Bounds on the magnetization of the Hubbard model on a chain with triangles, four-rings and four sites per cell at n = 1

Spin-½ electrons move on an infinite one-dimensional lattice with sites A, B, C and D in each cell. Each cell's bonds, with the far end's cell offset in brackets, are of four types:
  α: A–B, A–D, B–C, C–D
  β: A–C
  γ: B–D(1), D–B(1)
  δ: C–A(1)
Each site has four bonds.

  H = −Σ_bonds t T_ij + Σ_sites U d_i,

with T_ij = Σ_σ (c†_iσ c_jσ + h.c.), n_i = n_i↑ + n_i↓ and d_i = n_i↑ n_i↓. Here t = 1 and U = 10. There is n = 1 electron per site. Let m be twice the total Sᶻ per site, and e(m) the lowest energy per site at that m. How large can m be in a ground state, with and without a field term −b m?

Bounds are rounded outwards (lower ones down, upper ones up), and the lines' intercepts down; a tiny safety margin can shift even round values. Percentages come from the printed numbers, and the percentage of saturation is rounded up.

Lower bounds come from Anderson's argument. In a symmetry-averaged state equivalent terms have equal means, so one cell of H − μ Σ n_i − 2bSᶻ has the same mean as any cluster operator h with the same total coefficient for each type of term. That mean is at least the lowest level of h over all particle numbers, or the sum of these if several clusters share h. The equivalent sites are A ~ C and B ~ D. The coefficients are optimized on the sites A0 B0 C0 A1 (I) and A0 B0 C0 D1 (II), and then on A0 B0 C0 D0 A1 B1 C1 D1, there with T_ij and S_i·S_j allowed on further pairs (S_i the spin at i), in 10 s a point. Sites are named by position, so B1 is site B of cell 1. Upper bounds are from matrix-product states of bond dimension up to 56. The gap between the two is given relative to the energy 0.398 that the lowest trial state gains over uncorrelated sites, filled at random so as to minimize just the on-site terms. These have energy 0.

At m = 1/4, with sites numbered from 1 as listed, the coefficients on four sites, at μ = 5.5 and b = 0.39, round to
  h on I = −0.17 T_12 − 0.51 T_23 − 0.46 T_13 − T_34 + 1.19 d_1 + 9.18 d_3 + 2.26 d_4 − 0.04 d_2 − 0.49 n_1 − 4.66 n_3 − 1.11 n_4 − 0.06 n_2 − 0.04 Sᶻ_1 − 0.77 Sᶻ_3 − 0.57 Sᶻ_4 − 0.06 Sᶻ_2.
  h on II = −3.32(T_12 + T_23)/2 − 0.54 T_13 − 2 T_24 + 7.37(d_1 + d_3)/2 + 18.05 d_2 + 1.99 d_4 − 4.74(n_1 + n_3)/2 − 9.5 n_2 − 1.44 n_4 − 0.18(Sᶻ_1 + Sᶻ_3)/2 − 1.18 Sᶻ_2 − 0.32 Sᶻ_4.
With 0, 1, 2, … electrons the lowest levels are about 0.00, −5.39, −6.62, −7.264, −7.269, −7.275, −6.54, −5.31, −0.05 on I; 0.00, −11.18, −15.16, −17.01, −18.192, −17.90, −16.31, −14.10, −3.95 on II. The proved minima give e ≥ [−7.2746 − 18.1917 + 5.5 × 4 + 0.39]/4 ≥ −0.770. A separate certificate, not shown, has less rounded coefficients, and its own minima over all particle numbers give −0.767.

At m = 5/6, the coefficients on four sites, at μ = 4.96 and b = 1.25, round to
  h on I = −0.52 T_23 − T_34 + 6.9 d_3 + 1.98 d_4 − 0.11 d_2 − 3.84 n_3 − 1.12 n_4 + 0.07 n_2 − 1.29 Sᶻ_3 − 0.81 Sᶻ_4 − 0.26 Sᶻ_2.
  h on II = −3.48(T_12 + T_23)/2 − T_13 − 2 T_24 + 11.12(d_1 + d_3)/2 + 18.77 d_2 + 1.34 d_4 − 4.96(n_1 + n_3)/2 − 9.13 n_2 − 0.86 n_4 − 2.9(Sᶻ_1 + Sᶻ_3)/2 − 3.19 Sᶻ_2 − 1.55 Sᶻ_4.
The levels are about 0.00, −4.84, −6.080, −6.080, −6.080, −6.080, −6.073, −5.13, −1.01 on I; 0.00, −11.90, −15.45, −17.78, −18.772, −18.04, −15.72, −10.91, 1.33 on II. The proved minima give e ≥ [−6.0804 − 18.7716 + 4.96 × 4 + 1.25 × 10/3]/4 ≥ −0.212. A separate certificate with less rounded coefficients gives −0.210.

The table's other lower bounds, including all those on 8 sites, come from separate certificates that are not shown. Unless stated otherwise, what follows uses the better lower bound in each row. Full polarization is m = 1. Each certificate holds at every m, as a line of slope b below e(m).
m | lower bound, 4 sites | lower bound, 8 sites | upper bound | gap | the better bound's line
0 | −0.813 | −0.598 | −0.398 | 50% | −0.598 + 0.004m
1/4 | −0.767 | −0.554 | −0.367 | 47% | −0.629 + 0.297m
1/2 | −0.627 | −0.473 | −0.296 | 44% | −0.91 + 0.874m
2/3 | −0.419 | −0.327 | −0.219 | 27% | −0.912 + 0.877m
3/4 | −0.314 | −0.254 | −0.172 | 21% | −1.011 + 1.009m
5/6 | −0.210 | −0.169 | −0.119 | 13% | −1.013 + 1.012m
The fully polarized state is a single product state, with e(1) = 0 exactly.

Without a field, no line may lie above a trial energy at the ground state's m. Here the state with m = 0 reaches −0.398, so m ≤ (−0.398 + 0.910)/0.874 ≤ 0.59. That is 59% of saturation at most. By convexity and spin reversal e(0) is the minimum, so full polarization costs at least 0.000 + 0.398 = 0.398 and at most 0.000 + 0.598 = 0.598 per site. To beat the state with m = 5/6, saturation needs b ≥ (0.000 + 0.119)/(1/6) ≥ 0.714.

In a field, m minimizes e − bm. A line a + sm and a trial value Φ of e − bm then require a + (s − b)m ≤ Φ.
  At b = 0.2 the state with m = 1/4 reaches −0.417, so m ≤ (−0.417 + 0.912)/(0.877 − 0.2) ≤ 0.74.
  At b = 0.4 the state with m = 1/2 reaches −0.496, so m ≤ (−0.496 + 1.013)/(1.012 − 0.4) ≤ 0.85.
  At b = 0.6 the state with m = 3/4 reaches −0.622, so m ≥ (−0.622 + 0.598)/(0.004 − 0.6) ≥ 0.04 and m ≤ (−0.622 + 1.013)/(1.012 − 0.6) ≤ 0.95.
  At b = 0.8 the state with m = 1 reaches −0.800, so m ≥ (−0.800 + 0.629)/(0.297 − 0.8) ≥ 0.33.

Convexity also brackets the field that holds a given m between chords (lower limits under 0.01 are left out):
  m = 1/4: b ≤ (0.000 + 0.554)/0.75 ≤ 0.74
  m = 1/2: b ≤ (0.000 + 0.473)/0.5 ≤ 0.95
  m = 2/3: b ≥ (−0.327 + 0.398)/(2/3) ≥ 0.10 and b ≤ (0.000 + 0.327)/(1/3) ≤ 0.99
  m = 3/4: b ≥ (−0.254 + 0.367)/0.5 ≥ 0.22 and b ≤ (0.000 + 0.254)/0.25 ≤ 1.02
  m = 5/6: b ≥ (−0.169 + 0.296)/(1/3) ≥ 0.38 and b ≤ (0.000 + 0.169)/(1/6) ≤ 1.02